A sum of squares for spinless fermions on a graph of six sites and eight bonds

The c are fermion operators, and n = c†c. There are N particles. Enclose the lowest eigenvalue E₀ of
  (a) H = 2n₁n₂ + 2n₁n₃ + 2n₂n₄ + 2n₂n₅ + 2n₃n₄ + 2n₃n₅ + 2n₄n₆ + 2n₅n₆ − (3c†₁c₂ + 3c†₁c₃ + 3c†₂c₄ + 3c†₂c₅ + 3c†₃c₄ + 3c†₃c₅ + 3c†₄c₆ + 3c†₅c₆ + h.c.); N = 3
  (b) H = −n₁n₂ − n₁n₃ + n₂n₄ + n₂n₅ + n₃n₄ + n₃n₅ − n₄n₆ − n₅n₆ − (2c†₁c₂ + 2c†₁c₃ + c†₂c₄ + c†₂c₅ + c†₃c₄ + c†₃c₅ + 2c†₄c₆ + 2c†₅c₆ + h.c.); N = 2

Bounds are rounded outwards (lower ones down, upper ones up). Unless stated otherwise, percentages come from the rounded numbers as printed.

(a) The aim is to write the energy as a constant plus squares A†A, whose means cannot be negative. H is unchanged by complex conjugation and the site permutations (1 6)(2 4 3 5) and (2 3). Average the ground state over the group that these generate, and write ≃ between operators that then have equal means. Then H ≃ −24c†₁c₂ − 24c†₂c₄ + 8n₁n₂ + 8n₂n₄. Take
  A₁ = 6c₁ − 5c₂ − 5c₃ + 3c₄ + 3c₅
    A₁†A₁ = 36n₁ + 25n₂ + 25n₃ + 9n₄ + 9n₅ − (30c†₁c₂ + 30c†₁c₃ − 18c†₁c₄ − 18c†₁c₅ − 25c†₂c₃ + 15c†₂c₄ + 15c†₂c₅ + 15c†₃c₄ + 15c†₃c₅ − 9c†₄c₅ + h.c.) ≃ 36n₁ + 68n₂ − 120c†₁c₂ + 72c†₁c₄ + 68c†₂c₃ − 120c†₂c₄
  A₂ = 6c†₁ + 5c†₂ + 5c†₃ + 3c†₄ + 3c†₅
    A₂†A₂ = 104 − 36n₁ − 25n₂ − 25n₃ − 9n₄ − 9n₅ − (30c†₁c₂ + 30c†₁c₃ + 18c†₁c₄ + 18c†₁c₅ + 25c†₂c₃ + 15c†₂c₄ + 15c†₂c₅ + 15c†₃c₄ + 15c†₃c₅ + 9c†₄c₅ + h.c.) ≃ 104 − 36n₁ − 68n₂ − 120c†₁c₂ − 72c†₁c₄ − 68c†₂c₃ − 120c†₂c₄
Let W = A₁†A₁ + A₂†A₂, and compare it with the energy term by term:
operator | coefficient in W | in 10H
c†₁c₂ | −120 − 120 = −240 | −240
c†₂c₄ | −120 − 120 = −240 | −240
n₁n₂ | 0 | 80
n₂n₄ | 0 | 80
n₁ | 36 − 36 = 0 | 0
c†₁c₄ | 72 − 72 = 0 | 0
n₂ | 68 − 68 = 0 | 0
c†₂c₃ | 68 − 68 = 0 | 0
1 | 104 | 0
So 10H ≃ W − 104 + 80n₁n₂ + 80n₂n₄. As ⟨W⟩ ≥ 0 and products of n's have means in [0, 1] and the other terms in [−½, ½], E₀ ≥ −52/5 = −10.4.

For an upper bound, fill the orthogonal orbitals (0, −1, 1, 0, 0, 0), (2, 2, 2, 1, 1, 0) and (−1, 0, 0, 1, 1, 3). Then γᵢⱼ = ⟨c†ᵢcⱼ⟩ is the sum of vᵢvⱼ/|v|² over the orbitals v, so γ₁₁ = 31/84, γ₂₂ = γ₃₃ = 11/14, γ₄₄ = γ₅₅ = 13/84, γ₆₆ = 3/4, γ₁₂ = γ₁₃ = 2/7, γ₂₄ = γ₂₅ = γ₃₄ = γ₃₅ = 1/7, γ₄₆ = γ₅₆ = 1/4. By Wick's theorem, ⟨nᵢnⱼ⟩ = γᵢᵢγⱼⱼ − γᵢⱼ², so ⟨n₁n₂⟩ = ⟨n₁n₃⟩ = 5/24, ⟨n₂n₄⟩ = ⟨n₂n₅⟩ = ⟨n₃n₄⟩ = ⟨n₃n₅⟩ = 17/168, ⟨n₄n₆⟩ = ⟨n₅n₆⟩ = 3/56. This gives −12·(2/7) − 24·(1/7) − 12·(1/4) = −69/7 from the hopping and 4·(5/24) + 8·(17/168) + 4·(3/56) = 13/7 from the interaction. So ⟨H⟩ = −8.

Hence −10.4 ≤ E₀ ≤ −8, a gap of 24% of the energy that the trial state gains by hopping (9.857). Numerically (uncertified) E₀ ≈ −8.0878, so the lower bound has 96% of the slack. Of the unrounded lower bound's slack in the ground state, in shares rounded to add up, the squares in turn hold 8%, 8%, and the leftover terms 84%.

(b) Average as before. Then H ≃ −16c†₁c₂ − 8c†₂c₄ − 4n₁n₂ + 4n₂n₄. Take
  A₁ = 5c₁ − 5c₂ − 3c₃ + 3c₄
    A₁†A₁ = 25n₁ + 25n₂ + 9n₃ + 9n₄ − (25c†₁c₂ + 15c†₁c₃ − 15c†₁c₄ − 15c†₂c₃ + 15c†₂c₄ + 9c†₃c₄ + h.c.) ≃ 25n₁ + 43n₂ − 80c†₁c₂ + 30c†₁c₄ + 30c†₂c₃ − 48c†₂c₄
  A₂ = 2c†₂ + 2c†₃ + 4c†₄ + 4c†₅ + 5c†₆
    A₂†A₂ = 65 − 4n₂ − 4n₃ − 16n₄ − 16n₅ − 25n₆ − (4c†₂c₃ + 8c†₂c₄ + 8c†₂c₅ + 10c†₂c₆ + 8c†₃c₄ + 8c†₃c₅ + 10c†₃c₆ + 16c†₄c₅ + 20c†₄c₆ + 20c†₅c₆ + h.c.) ≃ 65 − 25n₁ − 40n₂ − 80c†₁c₂ − 40c†₁c₄ − 40c†₂c₃ − 64c†₂c₄
  A₃ = 7n₄ − 5c†₄c₆ − 4n₄n₆
    A₃†A₃ = 49n₄ + 25n₆ − 65n₄n₆ − (35c†₄c₆ + h.c.) ≃ 25n₁ + 49n₂ − 70c†₁c₂ − 65n₁n₂
  (Σn − 2) ≃ −2 + 2n₁ + 4n₂, whose mean is 0
Let W = 4A₁†A₁ + 3A₂†A₂ + 3A₃†A₃ − 50(Σn − 2):
operator | in W | in 48H
c†₁c₂ | 4·(−80) + 3·(−80) + 3·(−70) = −770 | −768
c†₂c₄ | 4·(−48) + 3·(−64) = −384 | −384
n₁n₂ | 3·(−65) = −195 | −192
n₂n₄ | 0 | 192
n₁ | 4·25 + 3·(−25) + 3·25 − 50·2 = 0 | 0
c†₁c₄ | 4·30 + 3·(−40) = 0 | 0
n₂ | 4·43 + 3·(−40) + 3·49 − 50·4 = −1 | 0
c†₂c₃ | 4·30 + 3·(−40) = 0 | 0
1 | 3·65 − 50·(−2) = 295 | 0
So 48H ≃ W − 295 + n₂ + 2c†₁c₂ + 3n₁n₂ + 192n₂n₄. Thus E₀ ≥ (−295 − 1)/48 = −37/6 ≥ −6.1667.

For an upper bound, fill the orthogonal orbitals (1, 1, 1, 1, 1, 1) and (2, 1, 1, −1, −1, −2). Then γ₁₁ = γ₆₆ = 1/2, γ₂₂ = γ₃₃ = γ₄₄ = γ₅₅ = 1/4, γ₁₂ = γ₁₃ = γ₄₆ = γ₅₆ = 1/3, γ₂₄ = γ₂₅ = γ₃₄ = γ₃₅ = 1/12. By Wick's theorem, ⟨n₁n₂⟩ = ⟨n₁n₃⟩ = ⟨n₄n₆⟩ = ⟨n₅n₆⟩ = 1/72, ⟨n₂n₄⟩ = ⟨n₂n₅⟩ = ⟨n₃n₄⟩ = ⟨n₃n₅⟩ = 1/18. This gives −16·(1/3) − 8·(1/12) = −6 from the hopping and −4·(1/72) + 4·(1/18) = 1/6 from the interaction. So ⟨H⟩ = −35/6 ≤ −5.8333.

Hence −6.1667 ≤ E₀ ≤ −5.8333, a gap of 5.6% of the energy that the trial state gains by hopping (6). Numerically E₀ ≈ −5.8731, so the lower bound has 88% of the slack. The squares hold 2%, 6%, 20%, and the leftover terms 72%.